A donor in a parabolic dot and a magnetic field

The confinement has ω_x = 2, ω_y = 2 and ω_z = 2, and B = 0.25 lies along z. In effective atomic units and without spin, H = ½(p + A)² + 2x² + 2y² + 2z² − 1/r, with A = (−0.125y, 0.125x, 0). Enclose E, the lowest level with L_z = m = 0 and even parity under z → −z, in the 3D continuum.

Bounds, including intermediate ones, are rounded outwards (lower ones down, upper ones up). Gaps and percentages come from the printed numbers.

In this sector H = H₀ − 1/r with H₀ = ½p² + (257/128)ρ² + 2z², where ρ² = x² + y². Its transverse frequency is 2.004. Its spectrum in the sector starts at E₀ = 2.004 + 0.5·2 ≈ 3.004.

Dropping the harmonic terms leaves the Coulomb level n = 1, so E ≥ −1/2. By the diamagnetic inequality, 0.24(p + A)² − 1/r ≥ −0.5/0.48. The rest of H is at least 2.164, so E ≥ 1.122. Giving 0.24p² to the attraction puts its level n = 1 at −0.5/0.48. Then H₀ − 0.24p² starts at 3.004·√0.52 ≥ 2.166. Together, E ≥ 1.124. From above, the trial function e^(−λr) with nℓ = 1s has ⟨H⟩ = 0.5λ² − λ + (385/64)/λ², and λ = 2.2 gives E ≤ 1.463.

To prove E ≥ ε, show that H − ε has no negative eigenvalue. For a share t of the kinetic energy, write H − ε = [t(p² + λ²)/2 − 1/r] + W. The bracket is diagonal in the Sturmians, which are Coulomb functions with the common exponent λ and ⟨1/r⟩ = 1. Its entries are tλn − 1, with n = radial nodes + ℓ + 1, so only the first few are negative. If W ≥ 0, then W ≥ WP(PWP)⁻¹PW for any projector P (Aronszajn), and with P on a few Sturmians that leaves a finite matrix. For one function φ, with w = ⟨s, Wφ⟩ on each Sturmian s, the determinant changes sign, so that one negative eigenvalue is lifted, if ⟨φ, Wφ⟩ + Σw²/(tλn − 1) < 0. Sturmians left out of a table have w = 0.

Take t = 0.372, λ = 2.5 and ε = 1.217. Then H₀ − 0.186p² starts at 3.0039·√0.628 ≥ 2.3804. That is at least ε + tλ²/2 = 2.3795, so W ≥ 0. For the single Sturmian φ with nℓ = 1s,
  Wφ = [1.57/r − 4.342 + (257/128)ρ² + 2z²]φ.
The table has each operator's element between s and φ at λ = 1. By scaling, w is their sum with the weights −4.342/2.5 = −1.7368, 2.0078125/2.5³ = 0.1285 and 2/2.5³ = 0.128, plus 1.57 for s = φ.
s (nℓ) | overlap | ρ² | z² | w | tλn − 1 | w²/(tλn − 1)
1s | 1 | 2 | 1 | 0.2182 | −0.07 | −0.6802
2s | −√2/2 | −3√2 | −3√2/2 | 0.4114 | 0.86 | 0.1968
3s | 0 | 2√3 | √3 | 0.6668 | 1.79 | 0.2484
3d | 0 | −√6 | √6 | −0.001225 | 1.79 | 8.4e-7
4s | 0 | −1 | −1/2 | −0.1925 | 2.72 | 0.01362
4d | 0 | 1 | −1 | 5.000e-4 | 2.72 | 9.2e-8
The last column and ⟨φ, Wφ⟩ = 0.2182 add up to −0.0032 < 0. That lifts the bracket's only negative entry, so E ≥ 1.217.

Now P takes all Sturmians with n ≤ N. The upper bound is Rayleigh–Ritz's in the same shells, with its own λ, and both are checked in interval arithmetic.
N | functions | λ | t | lower | upper | gap/binding | seconds, given λ
1 | 1 | 2.7 | 0.3362 | 1.220 | 1.47 | 0.14 | 0.02
2 | 2 | 4 | 0.186 | 1.2216 | 1.285 | 0.036 | 0.02
3 | 4 | 4.5 | 0.1522 | 1.2243 | 1.239 | 0.0083 | 0.02
5 | 9 | 4.5 | 0.152 | 1.22631 | 1.22707 | 4.3e-4 | 0.02
7 | 16 | 4.5 | 0.152 | 1.226500 | 1.226622 | 6.9e-5 | 0.03
10 | 30 | 6 | 0.09096 | 1.22658687 | 1.22658785 | 5.5e-7 | 0.04
With E₀ ≈ 3.003902443, the binding energy obeys 1.77731459 ≤ E₀ − E ≤ 1.77731558, and relative gaps use its lower end. The earlier lower bounds fall short of the best upper one by 97.1% (free atom), 5.9% (diamagnetic inequality), 5.8% (shared kinetic energy) and 0.54% (one-function projection).

Keeping only the lowest angular momenta, at N = 7 and the same λ, with t searched afresh:
max ℓ | its weight in ψ at N = 10 (uncertified) | lower | upper
0 | 0.99999988 | 1.226499 | 1.226623
2 | 1.2e-7 | 1.226500 | 1.226622
4 | <1e-12 | 1.226500 | 1.226622

The best Ritz function's moments (uncertified), with the first trial's in brackets, are ⟨1/r⟩ ≈ 1.98 (2.20), ⟨ρ²⟩ ≈ 0.369 (0.413) and ⟨z²⟩ ≈ 0.185 (0.207).

Varying B:
B | E₀ | binding at least | at most
0.0875 | 3.000 | 1.7764 | 1.7765
0.175 | 3.002 | 1.7767 | 1.7768
0.25 | 3.004 | 1.7773 | 1.7774
0.35 | 3.008 | 1.7782 | 1.7783

The sector's lowest level of H + gρ² is concave in g, and its slope is the mean ⟨ρ²⟩. So the chords between lower bounds at ±g and E ≤ 1.22658785 enclose that mean.
g | lower at g | lower at −g | mean ≥ | ≤
0.6 | 1.43645132 | 0.99065929 | 0.349 | 0.394
0.06 | 1.24858302 | 1.20433563 | 0.3665 | 0.3709
0.006 | 1.22879791 | 1.22437336 | 0.36834 | 0.36909
The magnetic moment is −dE/dB = −0.0625⟨ρ²⟩, so it lies between −0.023069 and −0.023021.